Weighted cluster bounds for the spinless t–V model on a chain with four-rings and four sites per cell at n = 3/8

Spinless fermions move on an infinite one-dimensional lattice with sites A, B, C and D in each cell. Each cell's bonds, with the far end's cell offset in brackets, are of two types:
  α: A–C, B–C, A–C(1), B–C(1)
  β: A–D, B–D
Coordination numbers are 3 for A and B, 4 for C, and 2 for D.

  H = Σ_bonds [−t T_ij + V n_i n_j],

with T_ij = c†_i c_j + h.c. and n_i = c†_i c_i. Here t = 1 and V = 2. There are n = 3/8 fermions per site, or 3/2 per cell, and e is the ground-state energy per site. How well do clusters of 2 to 14 sites bound e from below?

Bounds are rounded outwards (lower ones down, upper ones up), and levels are rounded down unless marked “about”. Unless stated otherwise, gaps and percentages come from the printed numbers.

Single bonds. Sharing each site's terms equally among its bonds writes H − μ Σ n_i, with μ = −2.5, as a sum of two-site operators h.
  α, 4 per cell (1 = A, 2 = C): h = −T_12 + 2 n_1 n_2 + (5/6) n_1 + 0.625 n_2. With N = 0 to 2 fermions the lowest levels are 0, 35/48 − (1/48)√2329 ≥ −0.2763 and 83/24.
  β, 2 per cell (1 = A, 2 = D): h = −T_12 + 2 n_1 n_2 + (5/6) n_1 + 1.25 n_2. The levels are 0, 25/24 − (1/24)√601 ≥ 0.0201 and 49/12.
A cell has ⟨Σ n_i⟩ = 1.5, so e ≥ [4 × (−0.2763) + 2 × (0) − 2.5 × 1.5]/4 = −1.2138.

Upper bounds come from trial states. Uncorrelated sites, filled at random, have energy 27/64. A Hartree–Fock state in a quadrupled cell (densities that differ by up to 0.71 on equivalent sites) gives e ≤ −0.40143. A matrix-product state of bond dimension 16 gives e ≤ −0.41762. Large domains of trial states with densities 1/4 and 1/2 give e ≤ −0.41966. A gap is the distance from a lower bound to −0.41966, relative to the energy 27/64 + 0.41966 ≈ 0.84154 gained over the uncorrelated sites.

Anderson's clusters. Averaging a ground state over the lattice's symmetries keeps its energy and gives equivalent terms equal means. The equivalent sites are A ~ B. So if a cluster operator h has the same total coefficient, for each type of term, as one cell of H − μ Σ n_i, then 4e − 1.5μ = ⟨h⟩, which is at least the lowest level λ of h over all sectors of particle number. Each bound has its own best μ, and a cluster's means refer to a mixture of the lowest states of h with the right density. The table gives the lower bound on e when each total is shared equally, and when the shares are optimized. Sites are named by position, so B1 is site B of cell 1.
row | sites | shape | bonds | largest sector | equal weights | optimized | gap | seconds
(a) | A0 C0 D0 | path | 1α 1β | 3 | −1.11804 | −1.11804 | 83% | <0.1
(b) | A0 B0 C0 D0 | 4-ring | 2α 2β | 6 | −0.67256 | −0.67256 | 30% | <0.1
(c) | A0 C0 D0 C1 | star | 2α 1β | 6 | −0.84064 | −0.84064 | 50% | <0.1
(d) | A0 B0 C0 D0 C1 | three 4-rings | 4α 2β | 10 | −0.48804 | −0.48804 | 8.1% | <0.1
(e) | A0 B0 C0 D0 A1 C1 | three 4-rings, one dangling site | 5α 2β | 20 | −0.60057 | −0.46449 | 5.3% | 0.1
(f) | A0 B0 D0 A1 B1 C1 D1 | two 4-rings | 4α 4β | 35 | −0.56099 | −0.56099 | 17% | <0.1
(g) | A0 B0 C0 D0 A1 B1 C1 | three 4-rings, two dangling sites | 6α 2β | 35 | −0.57966 | −0.45765 | 4.5% | <0.1
(h) | A0 B0 C0 D0 A1 B1 C1 D1 | four 4-rings | 6α 4β | 70 | −0.50051 | −0.45373 | 4.0% | 0.1
(i) | A0 B0 C0 D0 A1 B1 C1 D1 C2 | six 4-rings | 8α 4β | 126 | −0.45602 | −0.43732 | 2.1% | 0.2
(j) | A0 B0 C0 D0 A1 B1 C1 D1 A2 C2 | six 4-rings, one dangling site | 9α 4β | 252 | −0.52683 | −0.43687 | 2.0% | 0.5
(k) | A0 B0 C0 D0 A1 B1 C1 D1 A2 B2 C2 D2 | seven 4-rings | 10α 6β | 924 | −0.47018 | −0.43459 | 1.8% | 1
(l) | A0 B0 C0 D0 A1 B1 C1 D1 A2 B2 C2 D2 A3 C3 | nine 4-rings, one dangling site | 13α 6β | 3432 | −0.49771 | −0.42923 | 1.1% | 5
With equal weights (e), (f), (g), (h), (j), (k) and (l) each lose to some smaller cluster. Optimized, (h) with 8 sites beats every equal-weight row.

Number the sites as listed, from 1. Row (e) has bonds α 13 16 23 26 56, β 14 24. Its optimized weights, at μ = 0.77, round to
  h = −1.52(T_13 + T_23)/2 − 2.3(T_16 + T_26)/2 − 0.18 T_56 − 2(T_14 + T_24)/2 + 2.41(n_1 n_3 + n_2 n_3)/2 + 3.57(n_1 n_6 + n_2 n_6)/2 + 2.02 n_5 n_6 + 4(n_1 n_4 + n_2 n_4)/2 − 1.37(n_1 + n_2)/2 − 0.17 n_5 − 0.48 n_3 − 0.29 n_6 − 0.77 n_4.
With 0, 1, 2, … fermions the lowest levels are about 0.00, −3.011, −3.017, −3.019, −1.39, 2.09, 8.92. The proved minimum gives e ≥ [−3.01904 + 0.77 × 1.5]/4 = −0.46601. A separate certificate, not shown, has less rounded coefficients, and its own minimum over all particle numbers gives −0.46449.

Row (i) has bonds α 13 17 23 27 57 59 67 69, β 14 24 58 68. In its certificate, at μ = 0.89, h is the sum over rows of the coefficient times the average of the operators.
operators | equal share | mean at equal shares (uncertified) | optimized coefficient, rounded
T_ij on α bonds, total −4:
  T_13, T_23, T_59, T_69 | 1/2 | 0.41 | −1.3
  T_17, T_27, T_57, T_67 | 1/2 | 0.24 | −2.7
n_i n_j on α bonds, total 8:
  n_1 n_3, n_2 n_3, n_5 n_9, n_6 n_9 | 1/2 | 0.03 | 2.91
  n_1 n_7, n_2 n_7, n_5 n_7, n_6 n_7 | 1/2 | 0.03 | 5.09
n_i on C, total −0.89:
  n_3, n_9 | 2/3 | 0.14 | −0.55
  n_7 | 1/3 | 0.10 | −0.34
The terms that leave no choice add −2(T_14 + T_24 + T_58 + T_68)/4 + 4(n_1 n_4 + n_2 n_4 + n_5 n_8 + n_6 n_8)/4 − 1.78(n_1 + n_2 + n_5 + n_6)/4 − 0.89(n_4 + n_8)/2.
The levels are about 0.00, −1.99, −3.086, −3.083, −3.086, −3.071, −1.08, 0.63, 3.01, 8.44. The proved minimum gives e ≥ [−3.08591 + 0.89 × 1.5]/4 ≥ −0.43773. A separate certificate with less rounded coefficients gives −0.43732. Equal weights let ⟨T_13⟩ exceed ⟨T_17⟩ by 0.17, and the optimum brings both to about 0.30.

Reweighting (i) gains 0.01870, or 51% of its gap at equal weights. By the unrounded bounds of separate runs, reweighting only T_ij gives 73% of that gain, only n_i gives 7% and only n_i n_j gives 1%. Reweighting all but T_ij gives 8%, all but n_i gives over 99% and all but n_i n_j gives 91%.

The gap 0.01766 of (i) splits among the terms of H by the difference of their uncertified means:
term | coefficient per site | mean in the bound | in the best trial state | part of the gap
T_ij on α bonds | −1 | 0.30289 | 0.26721 | 0.0357
T_ij on β bonds | −0.5 | 0.48284 | 0.51608 | −0.0166
n_i n_j on α bonds | 2 | 0.03185 | 0.03111 | −0.0015
n_i n_j on β bonds | 1 | 0.04330 | 0.04336 | 0.0001

Result: −0.42923 ≤ e ≤ −0.41966, a gap of 1.1%. The lower bound comes from row (l), by a separate certificate that is not shown. The best single-domain mean-field energy found, −0.40143, is too high by 0.01823 to 0.02780.